Finite-size gap criteria for an AKLT chain with biaxial anisotropy

On an infinite chain with the Cartesian spin-1 states |x⟩, |y⟩, |z⟩, Ω has amplitudes ⋯A(s₁)A(s₂)⋯, where
A(x) = [[0,2], [2,0]]
A(y) = [[0,5], [−5,0]]
A(z) = [[6,0], [0,−6]]
In H = Σhᵢ, each h projects 2 adjacent sites on the kernel of their density matrix in Ω. Bound the bulk gap Δ.

All bounds are rounded outwards (lower ones down, upper ones up). The percentage width comes from the printed bounds, as does the factor after “at least”, which is rounded down.

The entries of A(s₁)A(s₂) give the 2-site states that occur in Ω:
(1,1): 4|xx⟩ − 10|xy⟩ + 10|yx⟩ − 25|yy⟩ + 36|zz⟩
(1,2): −12|xz⟩ − 30|yz⟩ + 12|zx⟩ + 30|zy⟩
(2,1): 12|xz⟩ − 30|yz⟩ − 12|zx⟩ + 30|zy⟩
(2,2): 4|xx⟩ + 10|xy⟩ − 10|yx⟩ − 25|yy⟩ + 36|zz⟩
They span 4 of 9 dimensions. Products of length 2 span all 2×2 matrices and 3 sites have exactly 4 zero-energy states. So on any longer stretch those differ only by their end indices, and Ω is the infinite chain's only one. The range of h is the orthogonal complement, spanned by these vectors:
2|xx⟩ − 4|yy⟩ − 3|zz⟩; 7|xx⟩ + 4|yy⟩ + 2|zz⟩
|xy⟩ + |yx⟩
|xz⟩ + |zx⟩
|yz⟩ + |zy⟩

H² is H plus anticommutators, and only those of overlapping terms can be negative. Projectors obey {h₁,h₂} ≥ −c(h₁ + h₂), where c² is the largest eigenvalue x < 1 of h₁h₂. Its distinct blocks with such an x above 0:
On the 7 states connected to |xxx⟩ h₁ and h₂ have ranks 4 and 4; x = 1/4
On the 7 states connected to |xxy⟩ h₁ and h₂ have ranks 4 and 4; x = 1/4
On the 7 states connected to |xxz⟩ h₁ and h₂ have ranks 4 and 4; x = 1/4
On the 6 states connected to |xyz⟩ h₁ and h₂ have ranks 3 and 3; (4x − 1)²(x − 1) = 0; x = 1/4
So c ≤ 1/2: H² ≥ (1 − 2c)H just fails.

Finite-size criteria. Let εₘ be the least nonzero level of m consecutive terms. Here ε₂ ≥ 1/2, so for weights wⱼ the translates of (Σwⱼhⱼ)² sum to at least ε₂(Σwⱼ)²H/2, by Cauchy–Schwarz. That sum counts the products of terms n apart with weight qₙ = Σwⱼwⱼ₊ₙ. Compared with q₁H², it lacks only products of commuting terms, which are ≥ 0, and h² = h bounds its excess.
Knabe's flat weights: w = (1, 1), q = (2, 1), so H² + H ≥ (2²/2)·1/2H, which is empty unless ε₂ > 1/2.

The transfer map E(X) = ΣA(s)XA(s)ᵀ is [[36,29], [29,36]] on X₁₁,X₂₂ and [[−36,−21], [−21,−36]] on X₁₂,X₂₁. From (x + 57)(x + 15)(x − 7)(x − 65) = 0 its top eigenvalue is λ = 65, with left eigenvector L = diag(1, 1) and right R = diag(1, 1). The next in modulus is −57, so the correlation length is 7.61.

One site has density matrix [[4,0,0], [0,25,0], [0,0,36]]/65. A single mode Σₓe^(ikx)(Oₓ − ⟨O⟩)Ω is orthogonal to Ω, so Δ is at most its energy f/S, where f and S are the Fourier sums over all x of ⟨O₀†HOₓ⟩ and of the connected Cₓ = ⟨O₀†Oₓ⟩. Cₓ and S come from unrounded values. Leaving out each O that repeats a bound:
O | ⟨O⟩ | C₀, C₁, C₂ | f | k | S | Δ ≤
|x⟩⟨x| | 4/65 | 244/4225, 0, 0 | 0.06526 − 0.05024 cos k | 0 | 244/4225 | 0.261
|x⟩⟨y| | 0 | 5/13, −4/169, −28/10985 | 133525/327353 − (36675/327353) cos k | 0 | 125/377 | 58/65
|x⟩⟨z| | 0 | 36/65, −144/4225, 0.00787 | 0.587 + 0.0261 cos k | π | 0.642 | 0.874
|y⟩⟨y| | 5/13 | 40/169, 0, 0 | 0.437 − 0.0363 cos k | 0 | 40/169 | 1.70
|y⟩⟨z| | 0 | 36/65, −36/169, 0.187 | 0.629 − 0.0159 cos k | π | 261/65 | 0.161
|z⟩⟨x| | 0 | 4/65, −144/4225, 0.00787 | 0.0500 − 0.0424 cos k | π | 244/1625 | 0.616
|z⟩⟨y| | 0 | 5/13, −36/169, 0.187 | 0.3126 − 0.01673 cos k | π | 50/13 | 0.0857
|z⟩⟨z| | 36/65 | 0.247, 0, 0 | 0.450 − 0.0441 cos k | 0 | 0.247 | 1.65
Optimizing a plane wave of one tensor B that replaces the A's on 1, 2, 3, 4, 5 sites (8, 24, 72, 216, 648 parameters, 3 s) gives Δ ≤ 0.008559, 0.008557, 0.008557, 0.008557, 0.008557 at k = π.

The lower bounds from each length follow, but no length makes a finite-size criterion positive. A semidefinite program also finds a γ for which H² − γH splits into positive m-term pieces and positive distant products, so Δ ≥ γ.
m | largest matrix | εₘ ≥ | unknowns in the program | γ | seconds
2 | 7 | 1/2 | 6 | none | 0.01
3 | 21 | 0.2974 | 78 | 0.00710 | 0.03
4 | 61 | 0.1972 | 780 | 0.00835 | 0.5
5 | 183 | 0.1410 | 7260 | 0.008534 | 64
6 | 547 | 0.1065 | – | not run | 1

So 0.008534 ≤ Δ ≤ 0.008557, a width of 0.27% of the upper bound. The level ε₆ exceeds Δ by a factor of at least 12.

Multiplying A(x) by t and rebuilding h gives these brackets, from γ on 4 terms and B on 4 sites:
t | correlation length | Δ
1/3 | 68.6 | 0.000102 to 0.000107
1/2 | 30.5 | 0.000520 to 0.000538
1 | 7.61 | 0.00835 to 0.00856
2 | 1.86 | 0.122 to 0.125
3 | 1.38 | 0.201 to 0.203